Weighted clusters for the SU(6) Heisenberg model on the square-kagome lattice, J = (1, 1)

SU(6) spins, each with six colours, sit on the infinite square-kagome lattice (corner-sharing triangles around squares and octagons). Its 2D cell has six sites (A1, A2, B1 to B4), and B2(0,1) is B2 shifted by (0,1) cells. Each cell's twelve bonds form two symmetry classes:
class 1, J₁ = 1: A1–B1, A1–B2(0,1), A1–B3, A1–B4(0,1), A2–B1(−1,0), A2–B2(−1,0), A2–B3, A2–B4 (making a connected net)
class 2, J₂ = 1: B1–B2, B1–B3, B2–B4, B3–B4 (making squares)
H = Σ J Pᵢⱼ counts each bond once. Pᵢⱼ swaps two sites' colours. Bound the ground-state energy per site, e.

Bounds are rounded outwards (lower ones down, upper ones up), and a tiny safety margin can shift even round values. Gaps and percentages come from the printed numbers.

Let p₁, p₂ be the means of ⟨P⟩ over each class. Then e = (4/3)p₁ + (2/3)p₂. The contents of Young diagrams with at most six rows show p₁ ≥ −1 on a bond and p₂ ≥ −1 on a bond. Multiplying by 4/3 and 2/3 and summing gives e ≥ −2.0000.

Any state bounds e from above. These repeat a unit along the given cell vectors, perhaps with commuting or disjoint gates on top, so that interval arithmetic can evaluate them on the infinite lattice.
optimized unit | repeated by | e ≤
six unentangled spins | (1,0) (0,1) | 10⁻⁶
one 6-site cluster | (1,0) (0,1) | −1.2222
one 6-site cluster joined by two 2-site gates | (1,0) (0,1) | −1.2222

For Anderson's cluster bound, spread one cell's total couplings, 8 for p₁ and 4 for p₂, over the matching terms in a cluster, to make an operator W. Averaged over its symmetry copies, ⟨W⟩ = 6e in the ground state, so e ≥ λ/6 for its lowest eigenvalue λ. The weights can be tuned, and other terms added with weights that cancel over equivalent places, since neither changes that average. These are four of 28 clusters tried with tuned weights, each the best trade-off of bound and simplicity in its size range, except III, picked as a weaker contrast:
I, a class-2 bond with two of its five neighbours: B1, B2, A1, A1(0,−1)
II, a triangle with four of its six neighbours: A1, B1, B3, B2, B4, A2, A2(1,0)
III, B1 with its four neighbours and two further sites: B1, B2, B3, A1, A2(1,0), B4(1,0), B4(0,1)
IV, a triangle with its six neighbours: A1, B1, B3, B2, B4, A2, A2(1,0), B2(0,1), B4(0,1)

The table has certified lower bounds on e, with the number of free weights in brackets. The gap is from a row's best bound to the best trial state's energy, relative to 1.5555, that state's depth below the infinite-temperature energy 1/3.
cluster | sites | bonds by class | equal weights | tuned weights | added pair terms | added three-site terms | gap | seconds
I | 4 | 2+1 | −2.0001 | none free | none free | none free | 50% | <0.1
II | 7 | 6+4 | −1.7832 | −1.7297 (4) | −1.7297 (6) | −1.7297 (15) | 33% | 0.4
III | 7 | 6+2 | −1.8889 | −1.8667 (2) | none free | none free | 41% | 0.3
IV | 9 | 8+5 | −1.6902 | −1.5828 (6) | −1.5818 (8) | not run | 23% | 1
On IV, tuned weights close 23% of the gap from −1.6902 and added pair terms 0.21%.

Number the sites of IV from 1 to 9. Each row's terms share its weight evenly.
for | terms | equal weight | mean in a ground state of that W | tuned weight
p₁ | 1–2, 1–3 | 2 | −0.370 | 2.96
p₁ | 1–8, 1–9 | 2 | −0.918 | 2.32
p₁ | 2–7, 3–6 | 2 | −0.891 | 2.67
p₁ | 4–7, 5–6 | 2 | −0.999 | 0.05
p₂ | 2–3 | 0.8 | −0.993 | 1.65
p₂ | 2–4, 3–5 | 1.6 | −0.871 | 2.09
p₂ | 4–5 | 0.8 | −0.996 | 0.44
p₂ | 8–9 | 0.8 | −1.000 | −0.18
Equal weights let p₁ be −0.999 on 4–7 but −0.370 on the equivalent 1–2. Tuning gives these two terms the weights 0.025 and 1.5, and both means become −0.760 in a mixture of the tuned W's lowest states. For the Young diagrams [3,2,1,1,1,1], [2,2,2,1,1,1], [4,1,1,1,1,1], [3,2,2,1,1], [2,2,2,2,1], W's lowest levels are −9.4966, −9.4962, −9.4958, −8.5027, −8.5003, and no other sector goes below the least of them. With these rounded weights, interval Cholesky factorization proves W ≥ −9.4967, so e ≥ −1.5828.

That optimum still tells apart operators that the lattice makes equivalent. Added terms equalize the set below.
added terms | mean beforehand | weight
P on 1–4, 1–5 | −0.304 | −0.271
P on 2–6, 3–7 | −0.267 | 0.297
P on 4–6, 5–7 | −0.273 | −0.026
The eight earlier weights are now 3.451, 2.326, 2.232, −0.009, 1.084, 2.668, 0.427, −0.179. With this rounding, W ≥ −9.4907, so e ≥ −1.5818, a gain of 0.001.

So −1.5818 ≤ e ≤ −1.2222, which is 1.2222 to 1.5818 below the unentangled state's 0.
uncertified mean | optimum of cluster IV | best trial state | difference × coefficient in e
p₁ | −0.7694 | −0.4167 | 0.4703
p₂ | −0.8339 | −1.0000 | −0.1107
The last column adds up to 0.3596, which is cluster IV's gap.

Retuning cluster II, without added terms, at other values of J₂ gives these bounds, beside its uncertified means:
J₂ | e ≥ | p₁ | p₂
0.25 | −1.3384 | −0.91 | −0.73
0.5 | −1.4628 | −0.91 | −0.76
0.75 | −1.5933 | −0.89 | −0.80
1.25 | −1.8712 | −0.86 | −0.86
1.5 | −2.0171 | −0.85 | −0.89
2 | −2.3192 | −0.82 | −0.92
Used as a trial state at another J₂, the original ground state has energy e + ((2/3)p₂)(J₂ − 1), which can't be below that row's bound. Since e ≤ −1.2222, J₂ = 0.25 gives p₂ ≤ (−1.3384 + 1.2222)/(−0.5) ≤ 0.233.